Bounds on the pair-binding energy of a 12-site piece of the triangular lattice in the attractive Hubbard model

The sites, with one orbital each, lie on a triangular grid:

     1   2
   3       4   5   6
 7   8   9      10
      11  12

The 16 nearest-neighbour bonds are 1–2, 4–5–6, 7–8–9, 11–12, 1–3, 2–4, 3–7, 3–8, 4–9, 5–10, 6–10, 8–11, 9–11 and 9–12. The Hamiltonian is H = −t Σ hᵢⱼ + U Σ nᵢ↑nᵢ↓, where hᵢⱼ = Σσ (c†ᵢσ cⱼσ + h.c.) hops along a bond. Here t = −1 and U = −6, so energies are in units of |t|.

E(N) is the lowest energy of this finite lattice model with N electrons and any spin. We bound Δ = E(6) + E(4) − 2E(5).

Bounds are rounded outwards (lower ones down, upper ones up). Differences and percentages come from the printed numbers.

The one-electron levels are −2.244, −1.675, −1.533, −1 (twice), −0.700, −0.539, 0.346, 1.354, 1.770, 2.214 and 3.006, so five free electrons leave an open shell, with one in the orbital at −1.533. Site by site, the frontier orbital is (0.52, −0.25, −0.55, −0.14, 0.19, −0.08, 0.42, −0.10, 0.27, −0.08, 0.01, −0.18) at −1.533.

energy | N = 4 | N = 5 | N = 6 | second difference
free electrons | −7.838 | −9.371 | −10.904 | 0.000
least interaction energy | −12 | −12 | −18 | −6
best determinant found (upper bounds) | −14.138 | −15.933 | −20.902 | −3.174
Lanczos vector (upper bounds) | −14.881 | −16.846 | −21.948 | −3.137

The Lanczos vectors have spins 0, 1/2 and 0. To prove Δ < 0, a lower bound on E(5) must exceed the mean of its neighbours' upper bounds, −18.4145. For each N we minimize ⟨H⟩ over moments for which ⟨A†B⟩ is a positive semidefinite matrix and ⟨A†(Σnᵢ − N)⟩ = 0, averaging over the symmetry (6↔10), and verify the dual solution in interval arithmetic. For N = 5 every multiplet has a member with total Sᶻ = ½, so that is fixed too. Rung 0 draws A and B from 1, cᵢσ, nᵢ, nᵢ↑nᵢ↓, cᵢ↑cᵢ↓ and the spins Sᵢ, and each later rung adds a family, all together with adjoints, spin-rotated images and i ↔ j.

rung | added | most moments | seconds | E(4) ≥ | E(5) ≥ | E(6) ≥ | Δ ≥ | Δ ≤
0 | – | 758 | 0.7 | −19.839 | −21.372 | −28.905 | −15.052 | 5.915
1 | nᵢ↓cᵢ↑ on the 12 sites | 1092 | 1.2 | −15.615 | −18.487 | −22.965 | −4.888 | 0.145
2 | c†ⱼ↓cᵢ↑cᵢ↓ on the 16 bonds | 2833 | 14 | −15.431 | −18.141 | −22.746 | −4.485 | −0.547

Rung 2 is the first to prove Δ < 0, so no chemical potential makes N = 5 the ground state. Moving one electron between two separate copies that hold 5 each lowers their total energy by 0.547 to 4.485. The last brackets on the three energies are 0.550, 1.295 and 0.798 wide, which makes that on Δ 3.938 wide, or 126% of the trial states' |Δ|.

Rung 2 gives these bounds when it is told less about the sector. With only the mean number fixed, it admits an equal mixture of 4 and 6 electrons, so no list of operators could prove Δ < 0.

rung 2 with | E(4) ≥ | E(5) ≥ | E(6) ≥ | Δ ≥ | Δ ≤
no condition on Sᶻ | −15.431 | −19.119 | −22.746 | −4.485 | 1.409
only ⟨Σnᵢ⟩ = N | −15.431 | −19.119 | −22.746 | −4.485 | 1.409

These are some of the last rung's uncertified moments, with the symmetry-averaged trial states' in brackets.

moment | N = 4 | N = 5 | N = 6
⟨n₁⟩ | 0.250 (0.154) | 0.392 (0.310) | 0.413 (0.498)
⟨n₂⟩ | 0.250 (0.204) | 0.352 (0.206) | 0.385 (0.290)
⟨n₃⟩ | 0.424 (0.395) | 0.557 (0.970) | 0.688 (0.842)
⟨n₄⟩ | 0.555 (0.764) | 0.551 (0.783) | 0.649 (0.718)
⟨n₅⟩ | 0.296 (0.332) | 0.429 (0.288) | 0.580 (0.608)
⟨n₆⟩ | 0.042 (0.030) | 0.128 (0.025) | 0.152 (0.108)
⟨n₇⟩ | 0.169 (0.134) | 0.312 (0.162) | 0.333 (0.317)
Σ⟨nᵢ↑nᵢ↓⟩ | 1.626 (1.645) | 1.776 (1.684) | 2.491 (2.506)

Around other electron numbers, rung 2 gives:

N | E(N) ≥ | E(N) ≤ | Δ ≥ | trial Δ | Δ ≤
2 | −7.856 | −7.573 | – | – | –
3 | −10.516 | −9.660 | −3.967 | −3.134 | −1.422
4 | −15.431 | −14.881 | 1.105 | 3.256 | 4.356
5 | −18.141 | −16.846 | −4.485 | −3.137 | −0.547
6 | −22.746 | −21.948 | 0.368 | 3.186 | 4.782
7 | −25.387 | −23.864 | −4.855 | −3.101 | −0.055
8 | −29.837 | −28.881 | 0.021 | 3.159 | 5.071
9 | −32.354 | −30.739 | – | – | –